The two lowest ⁵S° levels of Fe²²⁺, by Lehmann's method

Fe²²⁺ has four electrons around a clamped point nucleus of charge Z = 26. In the continuum, H = Σᵢ(pᵢ²/2 − 26/rᵢ) + Σᵢ<ⱼ 1/rᵢⱼ hartree. The sector ⁵S° has spin 2, L = 0 and odd parity, with multiplets at E₁ ≤ E₂ ≤ …. Enclose E₁ and E₂.

Bounds and ranges are rounded outwards (lower ends down, upper ends up), with c and η rounded up. Gaps and the last table's ranges come from the printed numbers.

For a large nuclear charge Z, first-order perturbation theory gives:
order as Z → ∞ | configuration | energy | at Z = 26
1 | 1s2p³ | −(7/8)Z² + 1.1694Z | −561.10
2 | 1s2p²3p | −(29/36)Z² + 0.9126Z | −520.83
3 | 1s2p²4p | −(25/32)Z² + 0.7870Z | −507.66

Lehmann's method needs a proved count of the ⁵S° levels below some ρ. Bazley's inequality 1/r₁₂ ≥ P(P r₁₂ P)⁻¹P gives solvable Hamiltonians below H, where P projects on pairs from a set of hydrogenic and compact Slater-type orbitals. All omitted orbitals of each l are lowered to the first of them (marked ≥) and feel no repulsion, so the lowest state that uses one is infinitely degenerate, and caps every bound.
orbitals | states | cap (core + omitted orbitals) | E₁ ≥ | E₂ ≥ | E₃ ≥
no repulsion | – | – | −591.5 | −544.556 | −528.125
1s, 2p–4p | 10 | ⁴Pᵉ + ≥5p at −506.614 | −565.053 | −524.128 | −510.607
1s, 2p–5p + 5 compact | 262 | ⁴Pᵉ + ≥6p at −500.899 | −562.296 | −521.929 | −508.564
1s, 2p–5p + 25 compact | 16972 | ⁴Pᵉ + ≥6p at −500.731 | −561.966 | −521.540 | −508.244
1s, 2p–7p, 3d–4d + 25 compact | 31064 | ⁴Pᵉ + ≥8p at −496.623 | −561.964 | −521.536 | −508.226

From above, 500 Gaussians exp(−Σ aᵢⱼ rᵢ·rⱼ) times u·(v × w), with u, v and w linear in the rᵢ, projected on ⁵S°, give E₁ ≤ −561.907347 and E₂ ≤ −521.49615. E₁ and E₂ are at least 40 apart; E₂ and E₃ are at least 13 apart. So exactly two levels lie below ρ = −508.226.

If (H − x)(H − ρ)/(H + c) is negative on a j-dimensional trial space, with H + c > 0, at least j levels lie between x and ρ. For normalized Ritz vectors ψᵢ with values Uᵢ, the inverse is needed only on Rᵢ = (H − Uᵢ)ψᵢ, and only from above (Goerisch). Split H into kinetic and potential energy, T + V. In this sector H ≥ −561.964, so a dilation gives 0.76T + V ≥ −561.964/0.76. Hence H + c ≥ 0.24(T + 40) for c = 750 ≥ 0.24 × 40 + 561.964/0.76. Heat kernels then give a matrix η ≥ ⟨Rᵢ,(T + 40)⁻¹Rⱼ⟩. As (ρ + c)/0.24 ≤ 1010, level i loses about 1010ηᵢᵢ/(ρ − Uᵢ) while that is well below the spacings. Otherwise a higher vector's loss can drag down the levels beneath it. The proved bounds solve the whole 2×2 problem, in ball arithmetic.
15 Gaussians (4.5 s):
  U₁ = −561.099, ‖R₁‖² = 53800, η₁₁ = 0.610, proved E₁ ≥ −589.1
  U₂ = −520.007, ‖R₂‖² = 58300, η₂₂ = 1.15, proved E₂ ≥ −571.8
50 Gaussians (21 s):
  U₁ = −561.878, ‖R₁‖² = 12400, loss ≈ 1010 × 0.0260/53.7 = 0.49, proved E₁ ≥ −562.366
  U₂ = −521.446, ‖R₂‖² = 13300, loss ≈ 1010 × 0.0394/13.2 = 3.0, proved E₂ ≥ −524.41
180 Gaussians (190 s):
  U₁ = −561.90692, ‖R₁‖² = 2590, loss ≈ 1010 × 4.42×10⁻⁴/53.7 = 0.0083, proved E₁ ≥ −561.91521
  U₂ = −521.4953, ‖R₂‖² = 2760, loss ≈ 1010 × 8.05×10⁻⁴/13.3 = 0.061, proved E₂ ≥ −521.5565
500 Gaussians (1200 s):
  U₁ = −561.907347, ‖R₁‖² = 503, loss ≈ 1010 × 2.75×10⁻⁵/53.7 = 5.2×10⁻⁴, proved E₁ ≥ −561.907862
  U₂ = −521.49615, ‖R₂‖² = 513, loss ≈ 1010 × 5.32×10⁻⁵/13.3 = 0.0040, proved E₂ ≥ −521.50020

Lower bounds with 500 Gaussians, and gaps relative to binding energies of about 70.6 and 30.2:
method | E₁ | E₂
comparison Hamiltonian | −561.964 (0.080%) | −521.536 (0.13%)
Lehmann without the weight 1/(H + c) | −571.53 (14%) | −560.0 (127%)
one vector, ρ = the next comparison level | −561.907990 (0.00091%) | −521.50020 (0.013%)
one vector, ρ = the bound just proved for the level above | −561.907989 (0.00091%) | −521.50020 (0.013%)
both vectors together | −561.907862 (0.00073%) | −521.50020 (0.013%)
For E₁, moving ρ from −521.536 to −508.226 by including the higher vector narrows the gap by a factor of 1.2.

Only a core of unnatural parity couples with a free electron to S°. The ⁵S° continuum starts at the lowest ⁴Pᵉ level of Fe²³⁺, which a separate calculation puts in [−491.31110, −491.31084]. The best enclosures follow, with each binding energy also written as 264.5/ν². The last two columns are the trial states', and uncertified.
i | Eᵢ | Eᵢ − E₁ | binding | ν | ⟨Σrᵢ⟩ | repulsion
1 | [−561.907862, −561.907347] | 0 | [70.59624, 70.59703] | [1.935617, 1.935629] | 0.671 | 28.77
2 | [−521.50020, −521.49615] | [40.4071, 40.4118] | [30.1850, 30.1894] | [2.95995, 2.96018] | 0.990 | 22.38